Weighted cluster bounds for the Kondo lattice model on the chain at n = 1

Spin-½ electrons move on an infinite one-dimensional lattice. Each site i also has a localized spin ½, labelled i′. The bonds are j–(j+1). Each site has two bonds.

  H = −Σ_bonds t T_ij + Σ_sites J_K S_i·S_i′,

with T_ij = Σ_σ (c†_iσ c_jσ + h.c.) and S_i the spin at i. Here t = 1 and J_K = 1.5. There is n = 1 electron per site, and e is the ground-state energy per site. How well do clusters of 2 to 5 sites, and stars, bound e from below?

Bounds are rounded outwards (lower ones down, upper ones up), and levels are rounded down unless marked “about”. Unless stated otherwise, gaps and percentages come from the printed numbers.

Single bonds. Sharing each site's terms equally among its bonds writes H as a sum of two-site operators h.
  1 per cell: h = −T_12 + 0.75(S_1·S_1′ + S_2·S_2′). With N = 0 to 4 electrons the lowest levels are 0, −0.1875 − 0.125√97 ≥ −1.4187, −2.1557, −0.1875 − 0.125√97 ≥ −1.4187 and 0.
The minima add, so e ≥ −2.1557.

Stars. Give each site its own terms and half of each of its bonds. Its neighbours then enter through a single orbital 2, with hopping ½√(Σt²).
  Σt² = 2 × 1², so h = −√0.5 T_12 + 1.5 S_1·S_1′, with lowest levels 0, −0.5625 − 0.0625√209 ≥ −1.4661, −1.6638, −0.5625 − 0.0625√209 ≥ −1.4661 and 0 for N = 0 to 4.
So e ≥ −1.6638.

Upper bounds come from trial states. Uncorrelated sites, filled at random so as to minimize just the on-site terms, have energy −1.125. A Fermi sea among frozen local spins (hardly any net spin) gives e ≤ −1.3526. Matrix-product states of bond dimension 16, 40 and 100 give e ≤ −1.5895, −1.5913 and −1.5914. A gap is the distance from a lower bound to −1.5914, relative to the energy −1.125 + 1.5914 = 0.4664 gained over the uncorrelated sites.

Anderson's clusters. Averaging a ground state over the lattice's symmetries keeps its energy and gives equivalent terms equal means. So if a cluster operator h has the same total coefficient, for each type of term, as one cell of H, then e = ⟨h⟩, which is at least the lowest level λ of h over all sectors of particle number and Sᶻ. Particle–hole symmetry makes a chemical potential unnecessary. A cluster's means refer to the lowest state of h, or to a mixture if there are several. The table gives the lower bound on e when each total is shared equally, and when the shares are optimized.
row | sites | bonds | largest sector | equal weights | optimized | gap | seconds
(a) | 0 1 2 | 2 | 56 | −1.8213 | −1.6638 | 16% | <0.1
(b) | 0 1 2 3 | 3 | 346 | −1.7517 | −1.6440 | 11% | 0.2
(c) | 0 1 2 3 4 | 4 | 2252 | −1.7099 | −1.6131 | 4.7% | 1
Optimized, (a) with 3 sites beats every equal-weight row.

Number the sites as listed, from 1. Row (a) has bonds 12 23. Its optimized weights round to
  h = −(T_12 + T_23)/2 + 0.01(S_1·S_1′ + S_3·S_3′)/2 + 1.49 S_2·S_2′.
With 0, 1, 2, … electrons the lowest levels are about 0.00, −1.46, −1.661, −1.664, −1.661, −1.46, 0.00. The proved minimum gives e ≥ −1.6638.

Row (b) has bonds 12 23 34. Its optimized weights round to
  h = −0.5(T_12 + T_34)/2 − 0.5 T_23 + 0.07(S_1·S_1′ + S_4·S_4′)/2 + 1.43(S_2·S_2′ + S_3·S_3′)/2.
The levels are about 0.00, −0.99, −1.52, −1.59, −1.644, −1.59, −1.52, −0.99, 0.00. The proved minimum gives e ≥ −1.6440.

Row (c) has bonds 12 23 34 45. In its certificate, h is the sum over rows of the coefficient times the average of the operators.
operators | equal share | mean at equal shares (uncertified) | optimized coefficient, rounded
T_ij, total −1:
  T_12, T_45 | 1/2 | 1.18 | −0.28
  T_23, T_34 | 1/2 | 0.98 | −0.72
S_i·S_i′, total 1.5:
  S_1·S_1′, S_5·S_5′ | 2/5 | −0.50 | 0
  S_2·S_2′, S_4·S_4′ | 2/5 | −0.35 | 0.9
  S_3·S_3′ | 1/5 | −0.40 | 0.6
The levels are about 0.00, −0.82, −1.28, −1.579, −1.602, −1.613, −1.602, −1.579, −1.28, −0.82, 0.00. The proved minimum gives e ≥ −1.6132. A separate certificate, not shown, has less rounded coefficients, and its own minimum over all particle numbers gives −1.6131. Equal weights let ⟨T_12⟩ exceed ⟨T_23⟩ by 0.20, and the optimum brings both to about 0.97.

Reweighting (c) gains 0.0968, or 82% of its gap at equal weights. By the unrounded bounds of separate runs, reweighting only S_i·S_i′ gives 76% of that gain and only T_ij gives 4%.

The gap 0.0217 of (c) splits among the terms of H by the difference of their uncertified means:
term | coefficient per site | mean in the bound | in the best trial state | part of the gap
T_ij | −1 | 0.9748 | 0.8966 | 0.0782
S_i·S_i′ | 1.5 | −0.4255 | −0.4632 | −0.0566
These approximate parts add up to 0.0216.

Result: −1.6131 ≤ e ≤ −1.5914, a gap of 4.7%. The lower bound comes from the separate certificate for row (c). The best mean-field energy found, −1.3526, is too high by 0.2388 to 0.2605.